Bounding H² instead of H: the Majorana–Hubbard model on an open chain of six sites

The γᵢ are Hermitian, with γᵢγⱼ + γⱼγᵢ = 2δᵢⱼ, and act on 8 states, of both fermion parities. A string is a Hermitian product such as iγ₁γ₂, and squares to 1. Enclose the lowest eigenvalue E₀ of
  (a) H = −2iγ₁γ₂ + 3iγ₂γ₃ + iγ₃γ₄ + 3iγ₄γ₅ − 2iγ₅γ₆ − γ₁γ₂γ₃γ₄ − γ₃γ₄γ₅γ₆
  (b) H = 3iγ₁γ₂ + 3iγ₂γ₃ + 3iγ₃γ₄ + 3iγ₄γ₅ + 3iγ₅γ₆ − 2γ₂γ₃γ₄γ₅

Bounds are rounded outwards (lower ones down, upper ones up). Percentages come from the rounded numbers as printed.

(a) A sum Σ aP of mutually anticommuting strings squares to Σ a², so it is at least −√(Σ a²). Splitting the terms into such groups,
  −2iγ₁γ₂ + 3iγ₂γ₃ ≥ −√(4 + 9) = −√13
  3iγ₄γ₅ − 2iγ₅γ₆ ≥ −√(9 + 4) = −√13
  iγ₃γ₄ − γ₁γ₂γ₃γ₄ − γ₃γ₄γ₅γ₆ ≥ −3 (term by term)
and E₀ ≥ −3 − 2√13 ≥ −10.2112.

In H², only commuting pairs leave cross terms:
  2(−2iγ₁γ₂)(iγ₃γ₄) = 4γ₁γ₂γ₃γ₄
  2(−2iγ₁γ₂)(3iγ₄γ₅) = 12γ₁γ₂γ₄γ₅
  2(−2iγ₁γ₂)(−2iγ₅γ₆) = −8γ₁γ₂γ₅γ₆
  2(−2iγ₁γ₂)(−γ₁γ₂γ₃γ₄) = −4iγ₃γ₄
  2(−2iγ₁γ₂)(−γ₃γ₄γ₅γ₆) = 4iγ₁γ₂γ₃γ₄γ₅γ₆
  2(3iγ₂γ₃)(3iγ₄γ₅) = −18γ₂γ₃γ₄γ₅
  2(3iγ₂γ₃)(−2iγ₅γ₆) = 12γ₂γ₃γ₅γ₆
  2(3iγ₂γ₃)(−γ₁γ₂γ₃γ₄) = 6iγ₁γ₄
  2(iγ₃γ₄)(−2iγ₅γ₆) = 4γ₃γ₄γ₅γ₆
  2(iγ₃γ₄)(−γ₁γ₂γ₃γ₄) = 2iγ₁γ₂
  2(iγ₃γ₄)(−γ₃γ₄γ₅γ₆) = 2iγ₅γ₆
  2(3iγ₄γ₅)(−γ₃γ₄γ₅γ₆) = 6iγ₃γ₆
  2(−2iγ₅γ₆)(−γ₁γ₂γ₃γ₄) = 4iγ₁γ₂γ₃γ₄γ₅γ₆
  2(−2iγ₅γ₆)(−γ₃γ₄γ₅γ₆) = −4iγ₃γ₄
  2(−γ₁γ₂γ₃γ₄)(−γ₃γ₄γ₅γ₆) = −2γ₁γ₂γ₅γ₆
So H² = 29 + 4γ₁γ₂γ₃γ₄ + 12γ₁γ₂γ₄γ₅ − 10γ₁γ₂γ₅γ₆ − 8iγ₃γ₄ + 8iγ₁γ₂γ₃γ₄γ₅γ₆ − 18γ₂γ₃γ₄γ₅ + 12γ₂γ₃γ₅γ₆ + 6iγ₁γ₄ + 4γ₃γ₄γ₅γ₆ + 2iγ₁γ₂ + 2iγ₅γ₆ + 6iγ₃γ₆.

Grouping again,
  6iγ₁γ₄ − 8iγ₃γ₄ ≤ √(36 + 64) = 10
  4γ₁γ₂γ₃γ₄ + 6iγ₃γ₆ ≤ √(16 + 36) = 2√13
  12γ₁γ₂γ₄γ₅ − 10γ₁γ₂γ₅γ₆ ≤ √(144 + 100) = 2√61
  −18γ₂γ₃γ₄γ₅ + 12γ₂γ₃γ₅γ₆ + 4γ₃γ₄γ₅γ₆ ≤ √(324 + 144 + 16) = 22
  2iγ₁γ₂ + 2iγ₅γ₆ + 8iγ₁γ₂γ₃γ₄γ₅γ₆ ≤ 12 (term by term)
Thus H² ≤ 73 + 2√13 + 2√61 and E₀ ≥ −9.7894.

For an upper bound, start from the state with iγ₁γ₂ = iγ₅γ₆ = 1, iγ₃γ₄ = −1. With c = cos θ and s = sin θ, U = exp(iθG/2) has U†PU = cP + i·sPG if P anticommutes with G. Apply U in turn for
  G = iγ₁γ₃, c₁ = 4/5, s₁ = 3/5
  G = γ₁γ₂γ₃γ₅, c₂ = 4/5, s₂ = 3/5
Only products of the fixed strings have nonzero means in the starting state, so ⟨iγ₁γ₂⟩ = ⟨γ₃γ₄γ₅γ₆⟩ = c₁ = 4/5, ⟨iγ₂γ₃⟩ = −s₁ = −3/5, ⟨iγ₃γ₄⟩ = −c₁c₂ = −16/25, ⟨iγ₄γ₅⟩ = −s₂ = −3/5, ⟨iγ₅γ₆⟩ = ⟨γ₁γ₂γ₃γ₄⟩ = c₂ = 4/5. This gives ⟨H⟩ = −2·(4/5) + 3·(−3/5) − 16/25 + 3·(−3/5) − 2·(4/5) − 4/5 − 4/5 = −9.04.

Hence −9.7894 ≤ E₀ ≤ −9.04, a gap of 8.3% of the trial energy's depth below the spectrum's mean (at 0). Numerically (uncertified) E₀ ≈ −9.0522, so the lower bound has 98% of the slack.

(b) Grouping the terms,
  3iγ₁γ₂ + 3iγ₂γ₃ ≥ −√(9 + 9) = −3√2
  3iγ₃γ₄ + 3iγ₄γ₅ ≥ −√(9 + 9) = −3√2
  −2γ₂γ₃γ₄γ₅ + 3iγ₅γ₆ ≥ −√(4 + 9) = −√13
and E₀ ≥ −6√2 − √13 ≥ −12.0909.

The cross terms are
  2(3iγ₁γ₂)(3iγ₃γ₄) = −18γ₁γ₂γ₃γ₄
  2(3iγ₁γ₂)(3iγ₄γ₅) = −18γ₁γ₂γ₄γ₅
  2(3iγ₁γ₂)(3iγ₅γ₆) = −18γ₁γ₂γ₅γ₆
  2(3iγ₂γ₃)(3iγ₄γ₅) = −18γ₂γ₃γ₄γ₅
  2(3iγ₂γ₃)(3iγ₅γ₆) = −18γ₂γ₃γ₅γ₆
  2(3iγ₂γ₃)(−2γ₂γ₃γ₄γ₅) = 12iγ₄γ₅
  2(3iγ₃γ₄)(3iγ₅γ₆) = −18γ₃γ₄γ₅γ₆
  2(3iγ₃γ₄)(−2γ₂γ₃γ₄γ₅) = 12iγ₂γ₅
  2(3iγ₄γ₅)(−2γ₂γ₃γ₄γ₅) = 12iγ₂γ₃
So H² = 49 − 18γ₁γ₂γ₃γ₄ − 18γ₁γ₂γ₄γ₅ − 18γ₁γ₂γ₅γ₆ − 18γ₂γ₃γ₄γ₅ − 18γ₂γ₃γ₅γ₆ + 12iγ₄γ₅ − 18γ₃γ₄γ₅γ₆ + 12iγ₂γ₅ + 12iγ₂γ₃. Shifting H cancels γ₂γ₃γ₄γ₅: (H − 9/2)² = 277/4 − 18γ₁γ₂γ₃γ₄ − 18γ₁γ₂γ₄γ₅ − 18γ₁γ₂γ₅γ₆ − 27iγ₁γ₂ − 18γ₂γ₃γ₅γ₆ − 15iγ₄γ₅ − 15iγ₂γ₃ − 18γ₃γ₄γ₅γ₆ + 12iγ₂γ₅ − 27iγ₃γ₄ − 27iγ₅γ₆.

Grouping again,
  −27iγ₁γ₂ − 15iγ₂γ₃ + 12iγ₂γ₅ ≤ √(729 + 225 + 144) = 3√122
  −27iγ₃γ₄ − 15iγ₄γ₅ − 18γ₂γ₃γ₅γ₆ ≤ √(729 + 225 + 324) = 3√142
  −18γ₁γ₂γ₄γ₅ − 27iγ₅γ₆ ≤ √(324 + 729) = 9√13
  −18γ₁γ₂γ₃γ₄ − 18γ₁γ₂γ₅γ₆ − 18γ₃γ₄γ₅γ₆ ≤ 54 (term by term)
Thus (H − 9/2)² ≤ 493/4 + 9√13 + 3√122 + 3√142 and E₀ ≥ −10.4862.

For an upper bound, start from the state with iγ₁γ₂ = iγ₃γ₄ = iγ₅γ₆ = −1. Apply U in turn for
  G = iγ₃γ₅, c₁ = 15/17, s₁ = −8/17
  G = iγ₂γ₄, c₂ = 12/13, s₂ = 5/13
Then ⟨iγ₁γ₂⟩ = −c₂ = −12/13, ⟨iγ₂γ₃⟩ = −c₁s₂ = −75/221, ⟨iγ₃γ₄⟩ = −c₁c₂ = −180/221, ⟨iγ₄γ₅⟩ = s₁c₂ = −96/221, ⟨iγ₅γ₆⟩ = −c₁ = −15/17, ⟨γ₂γ₃γ₄γ₅⟩ = 0. This gives ⟨H⟩ = 3·(−12/13) + 3·(−75/221) + 3·(−180/221) + 3·(−96/221) + 3·(−15/17) = −2250/221 ≤ −10.1809.

Hence −10.4862 ≤ E₀ ≤ −10.1809, a gap of 3.0% of the trial energy's depth below the spectrum's mean (at 0). Numerically E₀ ≈ −10.2369, so the lower bound has 82% of the slack.